The hyperfine ground state of a quantum dot with 322 nuclei

A spin 1/2, S₁, has H = Σ A S₁·I (model values, MHz) with 24 × ¹¹⁵In (I = 9/2, A = 60), 24 × ⁷¹Ga (I = 3/2, A = 40), 24 × ²⁷Al (I = 5/2, A = 30), 50 × ¹¹⁵In (I = 9/2, A = 20), 100 × ⁷⁵As (I = 3/2, A = 12) and 100 × ²⁷Al (I = 5/2, A = 10). Bound the lowest energy E₀.

Bounds are rounded outwards (lower ones down, upper ones up), term by term in the sums for δ and for the coupled state. Errors come from the printed bounds.

E₀ is at least the sum of the minima of H's parts, and for spins a ≤ b a dot product lies between −a(b+1) and ab. Nucleus by nucleus, E₀ ≥ −24×60×(1/2)×(9/2 + 1) − 24×40×(1/2)×(3/2 + 1) − 24×30×(1/2)×(5/2 + 1) − 50×20×(1/2)×(9/2 + 1) − 100×12×(1/2)×(3/2 + 1) − 100×10×(1/2)×(5/2 + 1) = −12420.

Call the groups' total spins S₂ to S₇. A star of bonds has no sign problem, so by Perron–Frobenius the ground state has each at its largest size, K = 24×9/2 = 108 for S₂, 24×3/2 = 36 for S₃, 24×5/2 = 60 for S₄, 50×9/2 = 225 for S₅, 100×3/2 = 150 for S₆ and 100×5/2 = 250 for S₇. Lieb–Mattis gives its total spin, S = |108 + 36 + 60 + 225 + 150 + 250 − 1/2| = 1657/2. The collinear state gives E₀ ≤ −(1/2)×(60×108 + 40×36 + 30×60 + 20×225 + 12×150 + 10×250) = −9260, and group by group E₀ ≥ −60×(1/2)×(108 + 1) − 40×(1/2)×(36 + 1) − 30×(1/2)×(60 + 1) − 20×(1/2)×(225 + 1) − 12×(1/2)×(150 + 1) − 10×(1/2)×(250 + 1) = −9346.

Slice the couplings into nested layers, each with one coupling to a sum of spins S(…):
  20 S₁·S₂ ≥ −20×(1/2)×(108 + 1) = −1090
  10 S₁·S(2,3) ≥ −10×(1/2)×(144 + 1) = −725
  10 S₁·S(2,3,4) ≥ −10×(1/2)×(204 + 1) = −1025
  8 S₁·S(2,3,4,5) ≥ −8×(1/2)×(429 + 1) = −1720
  2 S₁·S(2…6) ≥ −2×(1/2)×(579 + 1) = −580
  10 S₁·S(2…7) ≥ −10×(1/2)×(829 + 1) = −4150
So E₀ ≥ −9290.

For spin 1/2 and A > 0 the ground state has every group up and the central spin down, mixed with single flip-flops. Its energy is −ΣAK/2 − δ, where the secular equation reads δ = Σ A²K/(2ΣAK + 2δ − A). Here 2ΣAK = 37040 and A²K = 60²×108 = 388800, 40²×36 = 57600, 30²×60 = 54000, 20²×225 = 90000, 12²×150 = 21600, 10²×250 = 25000. The right side falls with δ, so upper and lower bounds alternate, starting from half the largest A:
  δ ≤ 30 gives δ ≥ 388800/37040 + 57600/37060 + 54000/37070 + 90000/37080 + 21600/37088 + 25000/37090 ≥ 10.49 + 1.55 + 1.45 + 2.42 + 0.58 + 0.67 = 17.16
  δ ≥ 17.16 gives δ ≤ 388800/37014.32 + 57600/37034.32 + 54000/37044.32 + 90000/37054.32 + 21600/37062.32 + 25000/37064.32 ≤ 10.51 + 1.56 + 1.46 + 2.43 + 0.59 + 0.68 = 17.23
So E₀ ≥ −(37040/4 + 17.23) = −9277.23, and E₀ ≤ −9277.16.

From above, couple spins of sizes a and b to c (a ⊗ b → c), step by step. In a coupled state Sᵢ acts as gᵢS(X) (projection theorem), with g = 1 at first. Joining X to Y adds the energy G times the product S(X)·S(Y), where G = Σ A gᵢgⱼ over the bonds between them:
  Align S(2…6) to 579: g = 12/193 for spin 36, 20/193 for spin 60, 36/193 for spin 108, 50/193 for spin 150 and 75/193 for spin 225.
  S₁ with S(2…6), 1/2 ⊗ 579 → 1157/2: product (335240.75 − 0.75 − 335820)/2 = −290, G = 60×(36/193) + 40×(12/193) + 30×(20/193) + 20×(75/193) + 12×(50/193) = 5340/193, energy < −8023.8; g scales by (0.75 − 290)/335240.75 = −1/1159 and 1160/1159.
  S(1…6) with S₇, 1157/2 ⊗ 250 → 1657/2: product (687240.75 − 335240.75 − 62750)/2 = 144625, G = 10×(−1/1159) = −10/1159, energy < −1247.8.
So E₀ ≤ −8023.8 − 1247.8 = −9271.6, with S = 1657/2.

Diagonalizing 7 states certifies −9277.204 ≤ E₀ ≤ −9277.203 MHz. Measured from the upper end, and relative to the 17.203 that it gains below the collinear state, the errors are 18269% for nuclei, 400% for groups, 74% for layers, 0.16% for δ's lower bound on E₀ and 33% for the coupled state. At total Sᶻ = 1657/2, ⟨Sᶻ⟩ ≈ −0.499 for S₁, 107.999 for S₂, 36.000 for S₃, 60.000 for S₄, 225.000 for S₅, 150.000 for S₆ and 250.000 for S₇.